¹²¹Ce in the d5/2–g7/2 shell model with a Gaussian force, spin 7/2

¹²¹Ce is modelled as eight protons and 13 neutrons outside an inert ¹⁰⁰Sn core, in the finite basis of the orbits 1d5/2 and 0g7/2 at ε = 0 and 0.2 MeV. They interact only through the force v exp(−r₁₂²/b²), for oscillator orbitals of length b, with v = −36, −24, −6 and 15 MeV in triplet-even, singlet-even, triplet-odd and singlet-odd states. Bound E, the lowest of the 466 levels with spin I = 7/2.

Bounds are rounded outwards (lower ones down, upper ones up). Gaps come from the printed numbers, and each set of other percentages is rounded to sum to 100%, counting any unlisted rest.

Diagonal elements of the interaction V, in MeV:
d5/2–d5/2, J = 0…5: −1.29, −0.72, −0.56, −0.77, −0.33, −1.67
d5/2–g7/2, J = 1…6: −2.30, −1.26, −0.90, −0.71, −0.47, −0.85 (T = 0) and −0.31, −0.28, −0.19, −0.27, −0.19, −0.69 (T = 1)
g7/2–g7/2, J = 0…7: −1.31, −0.80, −0.66, −0.57, −0.35, −0.65, −0.23, −1.79
Between J = 0 pairs in d5/2, g7/2, V ≈ [−1.29, −0.35; −0.35, −1.31].

Average over all determinants of protons (d5/2)⁶ (g7/2)², neutrons (d5/2)⁶ (g7/2)⁷. Pair counts times means of the unrounded V, isospin 0 then 1, are 21·(−1.23391) + 45·(−0.47177) for d5/2–d5/2, 27·(−0.87930) + 81·(−0.35578) for d5/2–g7/2 and 7.875·(−1.12340) + 28.125·(−0.38306) for g7/2–g7/2. With Σε = 1.8, this centroid, taken without regard to spin, is −117.52.

H is the sum over 210 pairs of V + (ε₁ + ε₂)/20, whose lowest eigenvalues, with their (J, T), are at least −2.467 (1, 0), −1.771 (7, 0), −1.681 (5, 0) and −1.637 (0, 1). So E ≥ 210·(−2.467) ≥ −518.07. By Sasaki's bound one pair state holds at most (21 − 1)/2 = 10 pairs, so filling the multiplets gives E ≥ 30·(−2.467) + 150·(−1.771) + 30·(−1.681) ≥ −390.09.

Minimizing ⟨H⟩ over two-body density matrices that obey necessary conditions gives a lower bound. Coupled to good angular momentum, the matrix has 43 entries, with ⟨I²⟩ = 63/4 (which fixes the spin only on average) and ⟨T²⟩ ≥ 35/4. D, Q and G require ⟨O†O⟩ ≥ 0 for O = aa, a†a† and a†a, and T1 and T2 require ⟨O†O + OO†⟩ ≥ 0 for a†a†a† and a†a†a, in blocks labelled by the rank and isospin of O. Where a row's optimum clearly violates a block not yet imposed, one is named. The last row gives up isospin averaging, to fix exactly Z = 8 valence protons.
conditions | blocks, largest size | E ≥ | gap | violated eigenvalue | time
D | 14, 3 | −306.94 | 11521% | G(1, 0): −12 | 30 ms
DQ | 28, 3 | −133.47 | 879% | G(1, 0): −0.96 | 50 ms
DG | 30, 4 | −126.77 | 467% | Q(2, 0): −0.33 | 60 ms
DQG | 44, 4 | −122.02 | 176% | T2(7/2, 1/2): −0.13 | 70 ms
+T1 | 63, 17 | −122.02 | 176% | T2(7/2, 1/2): −0.13 | 0.2 s
+T2 | 84, 49 | −120.73 | 97% | – | 0.7 s
+sharp Z | 88, 97 | −119.55 | 25% | – | 9.7 s
From above, diagonalization (2,768 states, 1 s) gives −119.15. So −119.55 ≤ E ≤ −119.15 MeV, with the lower bound from the +sharp Z row, whose own certificate isn't printed. Gaps to that upper bound are shares of 1.63 MeV, the trial state's gain below the centroid.

In the trial state, the DQG certificate's squares make up its gap of 2.87 MeV (Q 50%, G 50%). Of its 16 G blocks, these matter most. Listed, from unrounded values, are the lowest eigenvalue at the DQ optimum, the MeV lost if the block is dropped, its squares' value in the trial state, and the main transitions in its leading square.
block | eigenvalue | loss | value | transitions
(1, 0) | −0.96 | 1.5 | 0.08 | 82% g7/2→d5/2, 9% d5/2→d5/2, 6% g7/2→g7/2
(3, 0) | −0.66 | 1.1 | 0.15 | 43% d5/2→d5/2, 37% g7/2→g7/2, 18% g7/2→d5/2
(5, 0) | −0.59 | 0.68 | 0.16 | 45% g7/2→d5/2, 32% d5/2→d5/2, 14% g7/2→g7/2
(7, 0) | −0.48 | 0.27 | 0.29 | 100% g7/2→g7/2
(1, 1) | −0.36 | 0.24 | 0.67 | 60% g7/2→g7/2, 35% d5/2→d5/2, 4% g7/2→d5/2
(2, 0) | −0.75 | 0.18 | 0.07 | 90% g7/2→d5/2, 9% g7/2→g7/2

The orbits' occupations (uncertified), and the number of pairs in the fullest J = 0 isotriplet:
optimum | d5/2 | g7/2 | pairs
DQ | 9.34 | 11.66 | 12.39
DQG | 10.29 | 10.71 | 3.29
+T1 | 10.29 | 10.71 | 3.29
+T2 | 10.53 | 10.47 | 3.06
diagonalization | 11.39 | 9.61 | 3.12

With ⟨H⟩ ≤ −119.15 added, the last rung proves that the lowest state has, on average, 9.79 to 11.95 nucleons in d5/2 and 9.05 to 11.21 in g7/2.